A local energy with a node for a quartic-plus-octic potential on the line

(a) A particle on the line has H = −d²/dx² + V with V = x⁸/2 + 2x⁴ (ħ²/2m = 1). E₀ < E₁ < … are its levels among even states. Bound the excited level E₁.
(b) As in (a), with V = x⁸ + 2x⁴.
(c) As in (a), with V = 2x⁸ + 2x⁴.

Bounds are rounded outwards (lower ones down, upper ones up). Gaps and percentages come from the rounded numbers as printed.

(a) By symmetry all formulas are written for x > 0.

Let ξ = P exp(−∫W dx) have one node in x > 0. States that vanish at ξ's node form a subspace of codimension one, on which Barta's argument works on each side, so E₁ ≥ inf U with U = Hξ/ξ = V + W′ − W² + (2WP′ − P″)/P. W is chosen to cancel the pole, and primes mean d/dx.

Take P = x² − 1/4 and W = 2x. Then
  2WP′ − P″ = 8x² − 2 = 8(x² − 1/4)
  V + W′ − W² = x⁸/2 + 2x⁴ − 4x² + 2
  U = x⁸/2 + 2x⁴ − 4x² + 10
  U − 8 = x⁸/2 + 2x⁴ − 4x² + 2 = 2(x² − 1)² + x⁸/2 ≥ 0
so E₁ ≥ 8.

Upper bound. The eigenvalues of H on any two-dimensional subspace, its Ritz values, lie above E₀ and E₁ in turn. Take φ = e^(−3x²/2) and the orthogonal χ = (x² − 1/6)φ. Matrix elements are taken as (g, Hh) = ∫(g′h′ + Vgh). Averaging over the normalized φ², ⟨xⁿ⁺²⟩/⟨xⁿ⟩ = (n + 1)/6, so ⟨x²⟩ = 1/6, ⟨x⁴⟩ = 1/12, ⟨x⁶⟩ = 5/72, ⟨x⁸⟩ = 35/432, ⟨x¹⁰⟩ = 35/288 and ⟨x¹²⟩ = 385/1728. Then
  (φ, Hφ) = ⟨x⁸/2 + 2x⁴ + 9x²⟩ = 35/864 + 1/6 + 3/2 = 1475/864
  (φ, Hχ) = ⟨x¹⁰/2 − x⁸/12 + 2x⁶ + 26x⁴/3 − 15x²/2⟩ = 35/576 − 35/5184 + 5/36 + 13/18 − 5/4 = −217/648
  (χ, Hχ) = ⟨x¹²/2 − x¹⁰/6 + 145x⁸/72 + 25x⁶/3 − 269x⁴/18 + 25x²/4⟩ = 385/3456 − 35/1728 + 5075/31104 + 125/216 − 269/216 + 25/24 = 9787/15552
  ‖χ‖² = ⟨x⁴ − x²/3 + 1/36⟩ = 1/12 − 1/18 + 1/36 = 1/18
The Ritz values solve (E − 1475/864)(E − 9787/864) = 47089/23328, so E₀ ≤ 1877/288 − √((1039/216)² + 47089/23328) < 1.51 and E₁ ≤ 1877/288 + √((1039/216)² + 47089/23328) < 11.54.

So 8.00 ≤ E₁ ≤ 11.54, a gap of 37% of the spacing E₁ − E₀ (9.59). Numerically (uncertified) E₁ ≈ 11.063. On the same scale the lower bound misses it by 32%, and the upper by 5.0%.

(b) Take P = x² − 1/6 and W = 3x. Then
  2WP′ − P″ = 12x² − 2 = 12(x² − 1/6)
  V + W′ − W² = x⁸ + 2x⁴ − 9x² + 3
  U = x⁸ + 2x⁴ − 9x² + 15
  U − 71/8 = x⁸ + 2x⁴ − 9x² + 49/8 = (x² − 1)²(x⁴ + 2x² + 3) + 2(x² − 5/4)² ≥ 0
so E₁ ≥ 71/8 > 8.8.

Upper bound. Take φ = e^(−7x²/4) and the orthogonal χ = (x² − 1/7)φ. Averaging over the normalized φ², ⟨xⁿ⁺²⟩/⟨xⁿ⟩ = (n + 1)/7, so ⟨x²⟩ = 1/7, ⟨x⁴⟩ = 3/49, ⟨x⁶⟩ = 15/343, ⟨x⁸⟩ = 15/343, ⟨x¹⁰⟩ = 135/2401 and ⟨x¹²⟩ = 1485/16807. Then
  (φ, Hφ) = ⟨x⁸ + 2x⁴ + 49x²/4⟩ = 15/343 + 6/49 + 7/4 = 2629/1372
  (φ, Hχ) = ⟨x¹⁰ − x⁸/7 + 2x⁶ + 335x⁴/28 − 35x²/4⟩ = 135/2401 − 15/2401 + 30/343 + 1005/1372 − 5/4 = −1825/4802
  (χ, Hχ) = ⟨x¹² − 2x¹⁰/7 + 99x⁸/49 + 327x⁶/28 − 1711x⁴/98 + 25x²/4⟩ = 1485/16807 − 270/16807 + 1485/16807 + 4905/9604 − 5133/4802 + 25/28 = 16649/33614
  ‖χ‖² = ⟨x⁴ − 2x²/7 + 1/49⟩ = 3/49 − 2/49 + 1/49 = 2/49
The Ritz values solve (E − 2629/1372)(E − 16649/1372) = 3330625/941192, so E₀ ≤ 1377/196 − √((3505/686)² + 3330625/941192) < 1.6 and E₁ ≤ 1377/196 + √((3505/686)² + 3330625/941192) < 12.5.

So 8.8 ≤ E₁ ≤ 12.5, a gap of 36% of the spacing E₁ − E₀ (10.4). Numerically (uncertified) E₁ ≈ 11.94. On the same scale the lower bound misses it by 30%, and the upper by 5.4%.

(c) Take P = x² − 1/6 and W = 3x. Then
  2WP′ − P″ = 12x² − 2 = 12(x² − 1/6)
  V + W′ − W² = 2x⁸ + 2x⁴ − 9x² + 3
  U = 2x⁸ + 2x⁴ − 9x² + 15
  U − 393/40 = 2x⁸ + 2x⁴ − 9x² + 207/40 = 2(x⁴ − 3/4)² + 5(x² − 9/10)² ≥ 0
so E₁ ≥ 393/40 > 9.8.

Upper bound. Take φ = e^(−2x²) and the orthogonal χ = (x² − 1/8)φ. Averaging over the normalized φ², ⟨xⁿ⁺²⟩/⟨xⁿ⟩ = (n + 1)/8, so ⟨x²⟩ = 1/8, ⟨x⁴⟩ = 3/64, ⟨x⁶⟩ = 15/512, ⟨x⁸⟩ = 105/4096, ⟨x¹⁰⟩ = 945/32768 and ⟨x¹²⟩ = 10395/262144. Then
  (φ, Hφ) = ⟨2x⁸ + 2x⁴ + 16x²⟩ = 105/2048 + 3/32 + 2 = 4393/2048
  (φ, Hχ) = ⟨2x¹⁰ − x⁸/4 + 2x⁶ + 63x⁴/4 − 10x²⟩ = 945/16384 − 105/16384 + 15/256 + 189/256 − 5/4 = −823/2048
  (χ, Hχ) = ⟨2x¹² − x¹⁰/2 + 65x⁸/32 + 31x⁶/2 − 639x⁴/32 + 25x²/4⟩ = 10395/131072 − 945/65536 + 6825/131072 + 465/1024 − 1917/2048 + 25/32 = 27281/65536
  ‖χ‖² = ⟨x⁴ − x²/4 + 1/64⟩ = 3/64 − 1/32 + 1/64 = 1/32
The Ritz values solve (E − 4393/2048)(E − 27281/2048) = 677329/131072, so E₀ ≤ 15837/2048 − √((2861/512)² + 677329/131072) < 1.8 and E₁ ≤ 15837/2048 + √((2861/512)² + 677329/131072) < 13.8.

So 9.8 ≤ E₁ ≤ 13.8, a gap of 35% of the spacing E₁ − E₀ (11.4). Numerically (uncertified) E₁ ≈ 13.09. On the same scale the lower bound misses it by 29%, and the upper by 6.2%.